Certifying the spin gap of a C₁₂H₁₂ non-Kekulé diradical with one heptagon in the Hubbard model

The molecule is C₁₂H₁₂, with the SMILES [CH2]C=CC([CH2])=C1C=CC=CC=C1. Its 12 carbons, numbered in that order, have one π orbital each, and the 12 bonds are 1–2–3–4–5, 6–7–…–12, 4–6 and 6–12. The Hamiltonian is H = −t Σ hᵢⱼ + U Σ nᵢ↑nᵢ↓, where hᵢⱼ = Σσ (c†ᵢσ cⱼσ + h.c.) hops along a bond. Here t = 1 and U = 2, so energies are in units of t.

For 12 π electrons in this finite lattice model, E(S) is the lowest energy with total spin S. Which spin lies lowest, and by how much?

Bounds are rounded outwards (lower ones down, upper ones up). Gaps and ratios come from the rounded numbers.

The Hückel levels are −2.211, −1.769, −1.335, −1.247, −0.861, 0, 0.367, 0.445, 1.060, 1.584, 1.802 and 2.165, so 12 free electrons close a shell below a gap of 0.367. Atom by atom, the frontier orbitals are (0.58, 0, −0.58, 0, 0.58, 0, 0, 0, 0, 0, 0, 0) at 0 and (0.19, −0.07, −0.16, 0.13, −0.35, 0.47, −0.15, −0.41, 0.30, 0.30, −0.41, −0.15) at 0.367. The odd ring on atoms 6, 7, 8, 9, 10, 11 and 12 puts the graph outside Lieb's theorem. The table has the first four of the seven possible spins.

S | multiplets | free electrons | E(S) ≤ (Lanczos vector)
0 | 226,512 | −14.85 | −9.579
1 | 382,239 | −14.48 | −9.642
2 | 196,625 | −13.17 | −8.693
3 | 44,044 | −10.87 | −7.128

The trial states suggest Δ = E(0) − E(1) ≈ 0.063, but a positive lower bound on Δ needs a lower bound on E(0) above −9.642. We minimize ⟨H⟩ over moments for which ⟨A†B⟩ is a positive semidefinite matrix, and verify the dual solution in interval arithmetic. The sector enters as ⟨A†Z⟩ = 0 for Z = Σnᵢ − 12 and the total Sᶻ − S and S⁺, which annihilate a multiplet's top state. Moments are averaged over the symmetry (7↔12, 8↔11, 9↔10). Rung 0 draws A and B from 1, cᵢσ, nᵢ, nᵢ↑nᵢ↓, cᵢ↑cᵢ↓ and the spins Sᵢ, and each later rung adds a family, all together with adjoints, spin-rotated images and i ↔ j.

rung | added | moments | seconds | E(0) ≥ | E(1) ≥ | Δ ≥ | Δ ≤
0 | – | 309 and 564 | 0.7 | −14.450 | −14.442 | −4.808 | 4.863
1 | nᵢ↓cᵢ↑ on the 12 atoms | 432 and 810 | 1.1 | −10.557 | −10.248 | −0.915 | 0.669
2 | Sᶻᵢcⱼ↑ + S⁻ᵢcⱼ↓ on the 12 bonds | 858 and 1690 | 4.9 | −10.088 | −9.942 | −0.446 | 0.363
3 | Sᶻᵢcₖ↑ + S⁻ᵢcₖ↓ on the 14 pairs i, k two bonds apart | 1653 and 3435 | 24 | −9.924 | −9.843 | −0.282 | 0.264

No rung proves Δ > 0: the last leaves 0.345 between the bounds on E(0), which is 5.5 times the expected gap. The differences of each rung's two lower bounds, −0.309, −0.146 and −0.081 from rung 1 on, are only estimates, and rungs 1, 2 and 3 have the sign opposite to the trial states'.

Fixing Sᶻ = 0 alone could never prove this order, since the triplet has such a component too. At rung 2 the bound with no condition on the spin is −10.092, against −10.088 for S = 0.

Some uncertified moments at rung 3, beside the symmetry-averaged trial states', are:

moment | S = 0, optimum | S = 0, trial | S = 1, optimum | S = 1, trial
⟨Sᶻ₁⟩ | 0.000 | 0.000 | 0.216 | 0.226
⟨Sᶻ₂⟩ | 0.000 | 0.000 | −0.054 | −0.071
⟨Sᶻ₃⟩ | 0.000 | 0.000 | 0.198 | 0.226
⟨Sᶻ₄⟩ | 0.000 | 0.000 | −0.043 | −0.069
⟨Sᶻ₅⟩ | 0.000 | 0.000 | 0.258 | 0.295
⟨Sᶻ₆⟩ | 0.000 | 0.000 | 0.086 | 0.167
⟨Sᶻ₇⟩ | 0.000 | 0.000 | 0.043 | −0.039
⟨Sᶻ₈⟩ | 0.000 | 0.000 | 0.071 | 0.117
⟨h₁₂⟩ | 1.393 | 1.444 | 1.395 | 1.426
⟨h₂₃⟩ | 1.141 | 1.087 | 1.129 | 1.107
⟨h₃₄⟩ | 1.020 | 1.017 | 1.002 | 0.982
⟨h₄₅⟩ | 1.242 | 1.311 | 1.219 | 1.225
⟨h₄₆⟩ | 0.851 | 0.759 | 0.872 | 0.893
⟨h₆₇⟩ | 1.034 | 1.125 | 1.009 | 0.949
⟨h₇₈⟩ | 1.238 | 0.955 | 1.253 | 1.407
⟨h₈₉⟩ | 1.093 | 1.435 | 1.061 | 0.877
electrons per orbital at 0.000 | 1.079 | 1.000 | 1.018 | 1.001
electrons per orbital at 0.367 | 0.611 | 0.152 | 0.727 | 0.997
electrons per orbital at 0.445 | 0.409 | 0.991 | 0.402 | 0.118
electrons per orbital at 1.060 | 0.091 | 0.094 | 0.093 | 0.096

For other values of U the first rungs give these lower bounds on Δ.

U | E(1) ≤ | E(0) ≤ | difference | rung 1 | rung 2
1 | −11.835 | −11.956 | −0.121 | −0.514 | −0.293
4 | −6.587 | −6.561 | 0.026 | −1.393 | −0.675
8 | −3.763 | −3.755 | 0.008 | −1.365 | −0.602
16 | −1.960 | −1.957 | 0.003 | −0.901 | −0.355